Smearing bounds for a quantum plasma of three species

Point charges Z fill space on a rigid background of charge density −3/(4πr_s³), with Coulomb forces, in Hartree units. We bound the ground-state energy per particle, ε, at r_s = 0.03, 0.2, 1 and 15.

Species | Fixed share | Z | Mass | Statistics
A | 0.3 | 2 | 1 | Bose
B | 0.2 | 3 | 2 | Bose
C | 0.5 | 5 | 4 | Fermi, two flavours

Bounds are rounded outwards (lower ones down, upper ones up) unless marked ≈, and each species' trial energy is rounded up. Gaps come from the printed numbers.

Following Lieb and Narnhofer, smear each charge over a radius R, with a share Q(y) of it within yR. By Newton's theorem that lowers the repulsion, and with the self-energies Z²α/R added the electrostatic energy is positive. Here α = (1 + ∫₀¹Q²/y² dy)/2. The background costs ZβR²/(2r_s³) more, with β = ∫₀¹y² dQ. The best R = r_s∛(Zα/β) bounds the potential energy by −cZ^(5/3)/r_s, where c = (3/2)∛(α²β).

(a) The density ∝ (1 + 5y)(1 − y⁶) has Q = (12/35)y³ + (9/7)y⁴ − (4/35)y⁹ − (18/35)y¹⁰, so Q²/y² = (144/1225)y⁴ + (216/245)y⁵ + (81/49)y⁶ − (96/1225)y¹⁰ − (792/1225)y¹¹ − (324/245)y¹² + (16/1225)y¹⁶ + (144/1225)y¹⁷ + (324/1225)y¹⁸. Then 2α = 1 + 144/6125 + 36/245 + 81/343 − 96/13475 − 66/1225 − 324/3185 + 16/20825 + 8/1225 + 324/23275 = 2505327862/1980353375, and β = 36/175 + 6/7 − 36/385 − 3/7 = 1041/1925. So ∛(α/β) = 1.054 and c ≤ 0.9006.

(b) The density ∝ (1 + 2y³)(1 − y⁴)/y has Q = (45/46)y² + (18/23)y⁵ − (15/46)y⁶ − (10/23)y⁹, so Q²/y² = (2025/2116)y² + (810/529)y⁵ − (675/1058)y⁶ + (324/529)y⁸ − (720/529)y⁹ + (225/2116)y¹⁰ − (360/529)y¹² + (150/529)y¹³ + (100/529)y¹⁶. Then 2α = 1 + 675/2116 + 135/529 − 675/7406 + 36/529 − 72/529 + 225/23276 − 360/6877 + 75/3703 + 100/8993 = 1805148/1285999, and β = 45/92 + 90/161 − 45/184 − 90/253 = 6345/14168. So ∛(α/β) = 1.162 and c ≤ 0.9064.

(c) The density ∝ (1 − y²)³/y has Q = 4y² − 6y⁴ + 4y⁶ − y⁸, so Q²/y² = 16y² − 48y⁴ + 68y⁶ − 56y⁸ + 28y¹⁰ − 8y¹² + y¹⁴. Then 2α = 1 + 16/3 − 48/5 + 68/7 − 56/9 + 28/11 − 8/13 + 1/15 = 100096/45045, and β = 2 − 4 + 3 − 4/5 = 1/5. So ∛(α/β) = 1.771 and c ≤ 0.9411.

The uniform ball has α = β = 3/5 and c = 9/10, the best of these. Here ⟨Z^(5/3)⟩ = 0.3 × 3.1748 + 0.2 × 6.2403 + 0.5 × 14.620 = 9.5105, which one radius for all would raise to ∛(⟨Z²⟩²⟨Z⟩) = ∛(15.5² × 3.7) = 9.6151. Ideal Fermi seas bound the kinetic energy by (0.5 × 0.072744)/r_s² ≈ 0.036372/r_s². From above, fermions take the best of a Fermi sea, a polarized one and a polarized determinant of Gaussians on a bcc lattice while bosons take a Bogoliubov state or a bcc crystal of Gaussians. The species are either mixed but independent, or apart in neutral domains, and the table has each one's energy per particle.

r_s | 0.03 | 0.2 | 1 | 15
ε ≥, uniform balls of one radius | −248.1 | −42.36 | −8.618 | −0.5768
ε ≥, (a) | −245.1 | −41.92 | −8.529 | −0.5709
ε ≥, (b) | −247.0 | −42.20 | −8.584 | −0.5746
ε ≥, (c) | −258.0 | −43.85 | −8.914 | −0.5966
ε ≥, uniform balls with R ∝ ∛Z | −245.0 | −41.89 | −8.524 | −0.5705
A mixed | −14.1 (Bogoliubov) | −2.70 (Bogoliubov) | −0.706 (crystal) | −0.0886 (crystal)
B mixed | −34.6 (Bogoliubov) | −7.06 (crystal) | −2.308 (crystal) | −0.1905 (crystal)
C mixed | −118.5 (polarized) | −42.04 (crystal) | −10.115 (crystal) | −0.7420 (crystal)
ε ≤, mixed | −70.4 | −23.24 | −5.730 | −0.4356
A apart | −23.3 (Bogoliubov) | −4.67 (Bogoliubov) | −1.061 (Bogoliubov) | −0.1529 (crystal)
B apart | −59.3 (Bogoliubov) | −10.45 (Bogoliubov) | −3.750 (crystal) | −0.3410 (crystal)
C apart | −118.3 (sea) | −46.74 (crystal) | −11.419 (crystal) | −0.8441 (crystal)
ε ≤, apart | −78.0 | −26.86 | −6.777 | −0.5361
best gap/(0.9⟨Z^(5/3)⟩/r_s) | 59% | 35% | 20% | 6.0%